Testing the correlations of five spins 3/2

Let Cᵢⱼ = 4⟨Sᵢ·Sⱼ⟩, with ħ = 1. Does any state have these values?
  (a) C₁₂ = −10.7, C₁₃ = −6.3, C₁₄ = −5.5, C₁₅ = −2.7, C₂₃ = 3, C₂₄ = 5.3, C₂₅ = −4.6, C₃₄ = −2, C₃₅ = −6, C₄₅ = −7.8
  (b) C₁₂ = −10.8, C₁₃ = 0.2, C₁₄ = 2.2, C₁₅ = −2.7, C₂₃ = −6.7, C₂₄ = −5.2, C₂₅ = 0.7, C₃₄ = 4.3, C₃₅ = −7.8, C₄₅ = −10.8
  (c) C₁₂ = −2, C₁₃ = −3.5, C₁₄ = 3.6, C₁₅ = −12.6, C₂₃ = −6.5, C₂₄ = −2.5, C₂₅ = −1, C₃₄ = −12, C₃₅ = −1.5, C₄₅ = −4.1

(a) Each lies in a pair's range, [−15, 9]. The total spin S of a group fixes Σ Sᵢ·Sⱼ over its pairs at [S(S+1) − Σ s(s+1)]/2, and two groups with largest spins a ≥ b have a scalar product of at least −b(a + 1). So sums of C have floors, which the tables test on each group of sites.

For three sites, the sum over all pairs is at least 4·(3/4 − 3·(15/4))/2, at S = 1/2. The sum from each site in turn to the rest, such as C₁₂ + C₁₃, is at least 4·(−3/2)·4.
sites | all pairs ≥ −21 | each site with the rest ≥ −24
1 2 3 | −14 | −17, −7.7, −3.3
1 2 4 | −10.9 | −16.2, −5.4, −0.2
1 2 5 | −18 | −13.4, −15.3, −7.3
1 3 4 | −13.8 | −11.8, −8.3, −7.5
1 3 5 | −15 | −9, −12.3, −8.7
1 4 5 | −16 | −8.2, −13.3, −10.5
2 3 4 | 6.3 | 8.3, 1, 3.3
2 3 5 | −7.6 | −1.6, −3, −10.6
2 4 5 | −7.1 | 0.7, −2.5, −12.4
3 4 5 | −15.8 | −8, −9.8, −13.8

For four sites, the sum over all pairs is at least 4·(0 − 4·(15/4))/2, at S = 0. The sum from each site in turn to the rest, such as C₁₂ + C₁₃ + C₁₄, is at least 4·(−3/2)·(11/2). The three ways of splitting them into two pairs give sums such as C₁₃ + C₁₄ + C₂₃ + C₂₄, of at least 4·(−3)·4.
sites | all pairs ≥ −30 | each site with the rest ≥ −33 | two against two ≥ −48
1 2 3 4 | −16.2 | −22.5, −2.4, −5.3, −2.2 | −3.5, −15.2, −13.7
1 2 3 5 | −27.3 | −19.7, −12.3, −9.3, −13.3 | −10.6, −16.4, −27.6
1 2 4 5 | −26 | −18.9, −10, −8, −15.1 | −7.5, −15.9, −28.6
1 3 4 5 | −30.3 | −14.5, −14.3, −15.3, −16.5 | −16.2, −18.8, −25.6
2 3 4 5 | −12.1 | 3.7, −5, −4.5, −18.4 | −7.3, −11.4, −5.5

So no state has them: C₁₃ + C₁₄ + C₁₅ + C₃₄ + C₃₅ + C₄₅ = −6.3 − 5.5 − 2.7 − 2 − 6 − 7.8 = −30.3 is 1.0% beyond its floor.

(b) Each lies in a pair's range, [−15, 9].

sites | all pairs ≥ −21 | each site with the rest ≥ −24
1 2 3 | −17.3 | −10.6, −17.5, −6.5
1 2 4 | −13.8 | −8.6, −16, −3
1 2 5 | −12.8 | −13.5, −10.1, −2
1 3 4 | 6.7 | 2.4, 4.5, 6.5
1 3 5 | −10.3 | −2.5, −7.6, −10.5
1 4 5 | −11.3 | −0.5, −8.6, −13.5
2 3 4 | −7.6 | −11.9, −2.4, −0.9
2 3 5 | −13.8 | −6, −14.5, −7.1
2 4 5 | −15.3 | −4.5, −16, −10.1
3 4 5 | −14.3 | −3.5, −6.5, −18.6

sites | all pairs ≥ −30 | each site with the rest ≥ −33 | two against two ≥ −48
1 2 3 4 | −16 | −8.4, −22.7, −2.2, 1.3 | −9.5, −11, −11.5
1 2 3 5 | −27.1 | −13.3, −16.8, −14.3, −9.8 | −8.5, −28, −17.7
1 2 4 5 | −26.6 | −11.3, −15.3, −13.8, −12.8 | −5, −29.5, −18.7
1 3 4 5 | −14.6 | −0.3, −3.3, −4.3, −21.3 | −4, −9, −16.2
2 3 4 5 | −25.5 | −11.2, −10.2, −11.7, −17.9 | −8, −12.5, −30.5

For five sites, the sum over all pairs is at least 4·(3/4 − 5·(15/4))/2, at S = 1/2. The sum from each site in turn to the rest, such as C₁₂ + C₁₃ + C₁₄ + C₁₅, is at least 4·(−3/2)·7.
sites | all pairs ≥ −36 | each site with the rest ≥ −42
1 2 3 4 5 | −36.6 | −11.1, −22, −10, −9.5, −20.6

So no state has them: C₁₂ + C₁₃ + C₁₄ + C₁₅ + C₂₃ + C₂₄ + C₂₅ + C₃₄ + C₃₅ + C₄₅ = −10.8 + 0.2 + 2.2 − 2.7 − 6.7 − 5.2 + 0.7 + 4.3 − 7.8 − 10.8 = −36.6 is 1.7% beyond its floor.

(c) Each lies in a pair's range, [−15, 9].

sites | all pairs ≥ −21 | each site with the rest ≥ −24
1 2 3 | −12 | −5.5, −8.5, −10
1 2 4 | −0.9 | 1.6, −4.5, 1.1
1 2 5 | −15.6 | −14.6, −3, −13.6
1 3 4 | −11.9 | 0.1, −15.5, −8.4
1 3 5 | −17.6 | −16.1, −5, −14.1
1 4 5 | −13.1 | −9, −0.5, −16.7
2 3 4 | −21 | −9, −18.5, −14.5
2 3 5 | −9 | −7.5, −8, −2.5
2 4 5 | −7.6 | −3.5, −6.6, −5.1
3 4 5 | −17.6 | −13.5, −16.1, −5.6

sites | all pairs ≥ −30 | each site with the rest ≥ −33 | two against two ≥ −48
1 2 3 4 | −22.9 | −1.9, −11, −22, −10.9 | −8.9, −16.9, −20
1 2 3 5 | −27.1 | −18.1, −9.5, −11.5, −15.1 | −23.6, −22.6, −8
1 2 4 5 | −18.6 | −11, −5.5, −3, −17.7 | −12.5, −21.2, −3.5
1 3 4 5 | −30.1 | −12.5, −17, −12.5, −18.2 | −22.5, −32.2, −5.5
2 3 4 5 | −27.6 | −10, −20, −18.6, −6.6 | −17, −23.6, −14.6

So no state has them: C₁₃ + C₁₄ + C₁₅ + C₃₄ + C₃₅ + C₄₅ = −3.5 + 3.6 − 12.6 − 12 − 1.5 − 4.1 = −30.1 is 0.33% beyond its floor.